Sums of squares for a spin-½ chain with XYY, YYX and XZX terms

Each site n ∈ ℤ has a spin ½, with Pauli matrices Xₙ, Yₙ, Zₙ, and

H = Σₙ [XₙYₙ₊₁Yₙ₊₂ + YₙYₙ₊₁Xₙ₊₂ − 0.5 XₙZₙ₊₁Xₙ₊₂].

Bound the ground-state energy per site, e, by writing H as a constant plus squares.

Bounds are rounded outwards (lower ones down, upper ones up). Gaps come from the printed numbers.

Term by term, e ≥ −2.5. Anticommuting terms do better, with a term shared among its translates where that helps: ((1/3)Y₁Y₂X₃ + (1/3)Y₂Y₃X₄ + (1/3)Y₃Y₄X₅)² = 1/3 and ((1/3)X₁Y₂Y₃ + (1/3)X₂Y₃Y₄ + (1/3)X₃Y₄Y₅)² = 1/3, which leaves −0.5X₁Z₂X₃, so e ≥ −0.5 − √(1/3) − √(1/3) ≥ −1.655.

A square A†A has a nonnegative mean, and a Pauli string's lies in [−1, 1]. Write ≃ for equality once summed over translates.
A = 5 + 3X₁Y₂Y₃ + 3X₂Y₃Y₄ + 3X₃Y₄Y₅ has A†A = 52 + 30X₁Y₂Y₃ + 30X₂Y₃Y₄ + 30X₃Y₄Y₅ ≃ 52 + 90X₁Y₂Y₃.
B = 10 + X₂ + Z₂X₃ − 5X₁Z₂X₃ + 3Y₁Y₂X₃ + Y₂Y₃X₄ + 5Y₃Y₄X₅ has B†B = 162 − 10X₁ + 20X₂ − 30Z₁X₂ + 20Z₂X₃ − 100X₁Z₂X₃ + 60Y₁Y₂X₃ + 2X₂Z₃X₄ + 20Y₂Y₃X₄ + 100Y₃Y₄X₅ − 10X₁X₂Z₃X₄ + 10X₂Y₃Y₄X₅ ≃ 162 + 10X₁ − 10Z₁X₂ − 98X₁Z₂X₃ + 180Y₁Y₂X₃ − 10X₁X₂Z₃X₄ + 10X₁Y₂Y₃X₄.
C = 1 + Z₂X₃ − X₁Z₂X₃ + X₂Z₃X₄ + Y₃Y₄X₅ has C†C = 5 − 2X₁ + 2Z₂X₃ − 2X₁Z₂X₃ + 2X₂Z₃X₄ + 2Y₂Y₃X₄ + 2Y₃Y₄X₅ − 2X₁Y₂Y₃X₄ + 2X₂X₃Z₄X₅ ≃ 5 − 2X₁ + 2Z₁X₂ + 4Y₁Y₂X₃ + 2X₁X₂Z₃X₄ − 2X₁Y₂Y₃X₄.
The summand of H is then ≃ 0.0111 A†A + 0.005 B†B + 0.025 C†C − 1.5122 + 0.001 X₁Y₂Y₃ − 0.01 X₁Z₂X₃, so e ≥ −1.5122 − 0.001 − 0.01 = −1.5232.

Matrix-product states of bond dimension χ give e ≤ −1.323 (χ = 2), −1.343 (χ = 4) and −1.351 (χ = 8 to 32). From its unrounded means, the best has ⟨A†A⟩ = 8.34, ⟨B†B⟩ = 10.2 and ⟨C†C⟩ = 1.0. With their weights these contribute 0.093 + 0.051 + 0.025 = 0.169 to its excess of about 0.172 over −1.5232, and the leftover strings the rest. The best product state found has −0.776, which puts the correlation energy at about 0.575. Gaps to −1.351 below are fractions of that.

A semidefinite program finds the best squares built from all strings, of limited length, in a window of sites, with leftover terms of H bounded by their size:

most factors | most sites spanned | window | strings | e ≥ | gap | time
1 | 1 | 4 | 13 | −2.5 | 200% | 0.01 s
1 | 1 | 12 | 37 | −2.5 | 200% | 0.02 s
2 | 2 | 4 | 40 | −1.654 | 53% | 0.02 s
2 | 2 | 10 | 112 | −1.627 | 48% | 0.3 s
2 | 3 | 6 | 100 | −1.462 | 19% | 0.2 s
3 | 3 | 4 | 112 | −1.585 | 41% | 0.2 s
3 | 3 | 6 | 208 | −1.388 | 6.4% | 2 s
2 | 3 | 10 | 184 | −1.445 | 16% | 2 s

So −1.388 ≤ e ≤ −1.351. The lower bound comes from the row (3, 3, 6), by a separate certificate that is not printed. The row (2, 3, 6) falls from −1.462 to −1.537 when the squares may not use Yₙ anywhere, −1.502 without XₙYₙ₊₁, −1.502 without YₙXₙ₊₁, −1.490 without XₙXₙ₊₁, −1.482 without XₙZₙ₊₁, −1.482 without ZₙXₙ₊₁, −1.476 without ZₙYₙ₊₁ and −1.476 without YₙZₙ₊₁. Other strings, which it uses no more than these, were not tested.

uncertified mean | best row's optimum | trial state
XₙYₙ₊₁Yₙ₊₂ | −0.522 | −0.485
YₙYₙ₊₁Xₙ₊₂ | −0.522 | −0.485
XₙZₙ₊₁Xₙ₊₂ | 0.685 | 0.763
Xₙ | −0.344 | −0.429
ZₙXₙ₊₁ | −0.403 | −0.451
XₙXₙ₊₁Zₙ₊₂Xₙ₊₃ | −0.453 | −0.463
XₙYₙ₊₁Yₙ₊₂Xₙ₊₃ | 0.421 | 0.536